Lower bounds from spin-reflection positivity for 1,2,4,5-tetramethylenebenzene in the Hubbard model

The molecule is C₁₀H₁₀, with the SMILES [CH2]C1=CC(=C)C(=C)C=C1[CH2]. Its 10 carbons, numbered in that order, have one π orbital each, and the 10 bonds are 1–2–3–4–5, 6–7, 8–9–10, 2–9, 4–6 and 6–8. The Hamiltonian is H = −t Σ hᵢⱼ + U Σ nᵢ↑nᵢ↓, where hᵢⱼ = Σσ (c†ᵢσ cⱼσ + h.c.) hops along a bond. Here t = 1 and U = 1.5, so energies are in units of t.

E(M) is the lowest energy of this finite lattice model with 10 π electrons and Sᶻ = M, that is, with total spin at least M. We certify these energies and the spin gap.

Bounds are rounded outwards (lower ones down, upper ones up), unless marked ≈. Differences and percentages come from the printed numbers, and errors marked < are rounded up.

Atoms 1, 3, 5, 6 and 9 form one sublattice, against five in the other, and we start from half the difference, M = 0. Exchange particles and holes for the down spins, with a sign on one sublattice. A state becomes a 252×252 matrix W, indexed by the occupations a of five up electrons and b of five down holes. H acts as L(W) = TW + WT + D∘W, where T is the spinless hopping, ∘ multiplies entries, and D(a, b) = 7.5 − 1.5a·b. The cross term is minus a Gram matrix.

Replacing a Hermitian W by |W| can't raise that term and changes no other, so some lowest state has W₀ ⪰ 0 (Lieb). If W ≻ 0 and L(W) ⪰ eW, then E(0) tr(W₀W) = tr(W₀L(W)) ≥ e tr(W₀W). This matrix form of Barta's bound needs only 252×252 factorizations for 63,504 amplitudes. The Hückel levels are ±2.303, ±1.618, ±1.303, ±0.618 and 0 (twice). W = 1 has L(W) = 2T, so the lowest five give e ≈ 2×(−5.842) = −11.684. The best determinant found gives −8.33509 and a converged Lanczos vector −8.67123. Errors below are measured from the latter, as shares of the correlation energy between the two, 0.33614.

The matrix exp(−βT) is a projected spin-density-wave state, and multiplying its entries by exp(−gD), a Gutzwiller factor, keeps it positive. With tr W² = 1 and δ = 10⁻⁷ added to the diagonal, the largest e and the Rayleigh quotient bracket E(0) (a dash is below −100):

β | g = 0 | g = 0.05 | g = 0.1 | g = 0.2 | g = 0.3
0.3 | [−10.0, −5.2] | [−10.1, −5.0] | [−10.1, −4.7] | [−10.3, −4.2] | [−10.5, −3.7]
0.5 | [−9.38, −7.0] | [−9.46, −6.8] | [−9.55, −6.6] | [−9.8, −6.1] | [−9.9, −5.5]
0.7 | [−12.6, −7.87] | [−9.16, −7.77] | [−9.21, −7.6] | [−9.39, −7.2] | [−9.57, −6.7]
1.5 | [–, −8.41] | [−36, −8.51] | [−15.1, −8.56] | [−8.96, −8.52] | [−9.08, −8.30]
3 | [–, −8.29] | [−51, −8.44] | [−26, −8.54] | [−18.0, −8.619] | [−15.4, −8.51]
10 | [–, −8.18] | [–, −8.34] | [−94, −8.46] | [−79, −8.56] | [−76, −8.48]

The best lower bound here, at β = 1.5 and g = 0.2, errs by 86%, and the best upper bound, at β = 3 and g = 0.2, by 16%. The latter state's own lower bound is worse than that of W = 1. Lanczos vectors grown from W = 1 needn't be positive, so δ is tuned for their lower bounds.

steps | least eigenvalue of W | δ | E(0) ≥ | error | E(0) ≤ | error
4 | −0.03 | 0.1 | −9.77 | 327% | −7.365 | 389%
8 | −0.004 | 0.03 | −8.94 | 80% | −8.597 | 22%
12 | −0.002 | 0.03 | −9.17 | 148% | −8.6639 | 2.2%
16 | −3×10⁻⁴ | 0.003 | −8.766 | 28% | −8.67094 | 0.086%
24 | 2×10⁻⁵ | 3×10⁻⁴ | −8.6777 | 1.9% | −8.67122 | 0.0030%
32 | 2×10⁻⁵ | 3×10⁻⁵ | −8.67214 | 0.27% | −8.67123 | <0.003%

After 66 Lanczos steps, W's eigenvalues begin 0.672, 0.656, 0.165, 0.149 and 0.108. With δ = 10⁻⁷ it proves −8.67124 ≤ E(0) ≤ −8.67123, in 0.4 s. Other sectors go the same way.

M | size of W | free electrons | E(M) ≥ | E(M) ≤ | E(M) − E(M − 1)
0 | 252 | −11.684 | −8.6713 | −8.6712 | –
1 | 210 | −11.684 | −8.6307 | −8.6306 | [0.0405, 0.0407]
2 | 120 | −10.448 | −7.8374 | −7.8373 | [0.7932, 0.7934]
3 | 45 | −7.842 | −5.8858 | −5.8857 | [1.9515, 1.9517]
4 | 10 | −4.606 | −3.4061 | −3.4060 | [2.4796, 2.4798]
5 | 1 | 0.000 | 0.0000 | 0.0000 | [3.4060, 3.4061]

So the ground state is a singlet, and the lowest state of higher spin is 0.0405 to 0.0407 above it, against 0.000 for free electrons.